Choosing moments to bound the energy of the undecapentaenyl radical in the Hubbard model

The molecule is C₁₁H₁₃, with the SMILES [CH2]C=CC=CC=CC=CC=C. Its 11 carbons, numbered in that order, have one π orbital each, and the 10 bonds are 1–2–…–11. The Hamiltonian is H = −t Σ hᵢⱼ + U Σ nᵢ↑nᵢ↓, where hᵢⱼ = Σσ (c†ᵢσ cⱼσ + h.c.) hops along a bond. Here t = 1 and U = 3, so energies are in units of t.

E₀ is the lowest energy of this finite lattice model with 11 π electrons. Which of 12 families of constraints raise a lower bound on it most?

Bounds are rounded outwards (lower ones down, upper ones up), and in the table of candidates, shares between 1.5% and 2% are rounded down. Unless stated otherwise, gaps and percentages come from the printed numbers.

The Hückel levels are ±1.932, ±1.732, ±1.414, ±1, ±0.518 and 0, so 11 free electrons leave an open shell, with one in the orbital at 0, at a total of −13.19. With the interaction, the best determinant found gives E₀ ≤ −6.0065, and a Lanczos vector of spin 1/2 over 213,444 determinants gives E₀ ≤ −7.0894. Their difference, 1.0829, serves as the correlation energy.

A ground state chosen with total Sᶻ = ½ makes the matrix ⟨A†B⟩ positive semidefinite for A, B in any list of operators, and has ⟨A†(Σnᵢ − 11)⟩ = ⟨A†(Sᶻ − ½)⟩ = 0, so the least ⟨H⟩ under these conditions is a lower bound. The first list has 1, cᵢσ, nᵢ, nᵢ↑nᵢ↓, cᵢ↑cᵢ↓, the spins Sᵢ and their adjoints. Averaging over particle–hole conjugation and the symmetry (1↔11, 2↔10, 3↔9, 4↔8, 5↔7) leaves 247 unknown moments, and the bound is −13.1916, which up to rounding is no better than dropping the interaction. No state has the optimal moments found. They make atom 2 empty, single and double with probabilities p₀ = 0.000, p₁ = 1.000 and p₂ = 0.000, for which Cauchy–Schwarz limits √(⟨h₁₂⟩² + ⟨h₂₃⟩²) to √(8p₁)(√p₀ + √p₂) = 0.00, yet they have √(1.668² + 1.049²) = 1.97.

At atom 2 the equations of motion are
  [c₂↑, H] = −c₁↑ − c₃↑ + 3n₂↓c₂↑,
  [n₂↓c₂↑, H] = 3n₂↓c₂↑ − (n₂↓c₁↑ − S⁻₂c₁↓ + c†₁↓c₂↑c₂↓) − (n₂↓c₃↑ − S⁻₂c₃↓ + c†₃↓c₂↑c₂↓).
They suggest some of these 12 candidates, each taken together with adjoints, spin-rotated images and i ↔ j:
- Hubbard operators: nᵢ↓cᵢ↑ on the 11 atoms
- bond hops: c†ᵢσ cⱼσ′ on the 10 bonds
- bond pairs: cᵢσ cⱼσ′ on the 10 bonds
- spin-dressed electrons: Sᶻᵢcⱼ↑ + S⁻ᵢcⱼ↓ on the 10 bonds
- charge-dressed electrons: nᵢcⱼ↑ on the 10 bonds
- pair-dressed holes: c†ⱼ↓cᵢ↑cᵢ↓ on the 10 bonds
- electron triples: cᵢ↑cᵢ↓cⱼ↑ on the 10 bonds
- spin-dressed Hubbard operators: Sᶻᵢ(nⱼ↓ − ½)cⱼ↑ + S⁻ᵢ(nⱼ↑ − ½)cⱼ↓ on the 10 bonds
- distant hops: c†ᵢσ cₖσ′ on the 9 pairs i, k two bonds apart
- distant pairs: cᵢσ cₖσ′ on the 9 pairs i, k two bonds apart
- three-site operators: the spin-½ parts of c†cc, one factor per atom, on the 9 connected triples
- three-site density matrices: ρ ⪰ 0 on the 9 connected triples

Each round tries every candidate left. The table gives the share of the remaining gap that it closes, and the best is kept. A row ends when its family is kept. We stop after six rounds. Figures for sets whose bounds aren't printed use unrounded values.

candidate | round 1 | round 2 | round 3 | round 4 | round 5 | round 6
Hubbard operators | 88% | 7% | 18% | 25%
bond hops | 89%
bond pairs | 55% | 0.4% | 12% | 6% | 3% | 1.9%
spin-dressed electrons | 0% | 19% | 35%
charge-dressed electrons | 61% | 0% | 0% | 3% | 9% | 18%
pair-dressed holes | 54% | <0.1% | 0% | 5% | 14% | 24%
electron triples | 0% | 0.3% | 1% | 1.5% | <0.1% | 0.3%
spin-dressed Hubbard operators | <0.1% | 0% | 0% | 14% | 25% | 29%
distant hops | 1.5% | 15% | 16% | 5% | 1% | 4%
distant pairs | 1% | 0% | 0% | 0% | 0% | 0%
three-site operators | 0% | 0% | 0% | 19% | 28%
three-site density matrices | 83% | 28%

round | added | moments | largest block | seconds for the kept set | E₀ ≥ | gap/correlation energy
1 | bond hops | 577 | 22 | 0.2 | −7.7607 | 62%
2 | three-site density matrices | 937 | 22 | 0.6 | −7.5752 | 45%
3 | spin-dressed electrons | 1085 | 22 | 1.2 | −7.4061 | 29%
4 | Hubbard operators | 1213 | 22 | 1.3 | −7.3275 | 22%
5 | three-site operators | 2588 | 49 | 7.1 | −7.2618 | 16%
6 | spin-dressed Hubbard operators | 3376 | 59 | 12 | −7.2121 | 11%

The spin-dressed electrons work together with the bond hops: they raise the bound by under 0.001 in round 1, but by 0.131 in round 2. Once the bond hops are in, the gain from Hubbard operators falls from 5.369 to 0.045. Leaving one family out of the final set multiplies its gap by 1.04 (bond hops), 1.27 (three-site density matrices), 2.1 (spin-dressed electrons), 1.88 (Hubbard operators), 1.46 (three-site operators) and 1.41 (spin-dressed Hubbard operators).

Here are some uncertified moments of the optima found, beside the symmetry-averaged trial state's. Some spin correlations are left out.

moment | round 1 | round 2 | round 6 | trial state
⟨n₁↑n₁↓⟩ | 0.092 | 0.095 | 0.093 | 0.097
⟨n₂↑n₂↓⟩ | 0.116 | 0.134 | 0.131 | 0.131
⟨n₃↑n₃↓⟩ | 0.111 | 0.119 | 0.125 | 0.127
⟨n₄↑n₄↓⟩ | 0.115 | 0.121 | 0.130 | 0.134
⟨n₅↑n₅↓⟩ | 0.114 | 0.118 | 0.128 | 0.130
⟨h₁₂⟩ | 1.297 | 1.289 | 1.337 | 1.394
⟨h₂₃⟩ | 1.023 | 1.030 | 0.950 | 0.884
⟨h₃₄⟩ | 1.150 | 1.183 | 1.171 | 1.203
⟨h₄₅⟩ | 1.108 | 1.096 | 1.055 | 1.015
⟨h₅₆⟩ | 1.123 | 1.131 | 1.111 | 1.106
⟨S₁·S₂⟩ | – | −0.406 | −0.432 | −0.460
⟨S₂·S₃⟩ | – | −0.259 | −0.221 | −0.190
⟨S₃·S₄⟩ | – | −0.358 | −0.329 | −0.339
⟨S₄·S₅⟩ | – | −0.313 | −0.272 | −0.245

The mean occupations per one-electron orbital, each rounded on its own, are:

level | round 1 | round 2 | round 6 | trial state
−1.932 | 1.898 | 1.915 | 1.899 | 1.893
−1.732 | 1.895 | 1.901 | 1.886 | 1.879
−1.414 | 1.885 | 1.876 | 1.861 | 1.852
−1.000 | 1.849 | 1.825 | 1.802 | 1.796
−0.518 | 1.609 | 1.646 | 1.648 | 1.679
0.000 | 1.000 | 1.000 | 1.000 | 1.000
0.518 | 0.391 | 0.354 | 0.352 | 0.321
1.000 | 0.151 | 0.174 | 0.198 | 0.203
1.414 | 0.115 | 0.124 | 0.139 | 0.148
1.732 | 0.105 | 0.098 | 0.114 | 0.121
1.932 | 0.102 | 0.085 | 0.101 | 0.107

With the multipliers checked in interval arithmetic, the families kept give −7.2121 ≤ E₀ ≤ −7.0894. For other values of U, here is the bracket with the first list and Hubbard operators, and the share of it that one more family closes.

U | 1 | 2 | 4 | 8 | 16
E₀ ≤ | −10.703 | −8.670 | −5.897 | −3.369 | −1.756
E₀ ≥ | −10.883 | −9.160 | −6.766 | −4.217 | −2.296
bond hops | 5% | 14% | 12% | 5% | 2%
bond pairs | 0% | 0% | 0% | 0% | 0%
spin-dressed electrons | 52% | 54% | 53% | 53% | 54%
charge-dressed electrons | 22% | 19% | 18% | 14% | 9%
pair-dressed holes | 14% | 10% | 8% | 5% | 3%
electron triples | 0% | 0% | 0% | 0% | 0%
spin-dressed Hubbard operators | 14% | 17% | 28% | 53% | 58%
distant hops | 0% | 0% | 0% | 0% | 0%
distant pairs | 0% | 0% | 0% | 0% | 0%
three-site operators | 11% | 12% | 11% | 6% | 2%
three-site density matrices | 17% | 25% | 35% | 52% | 69%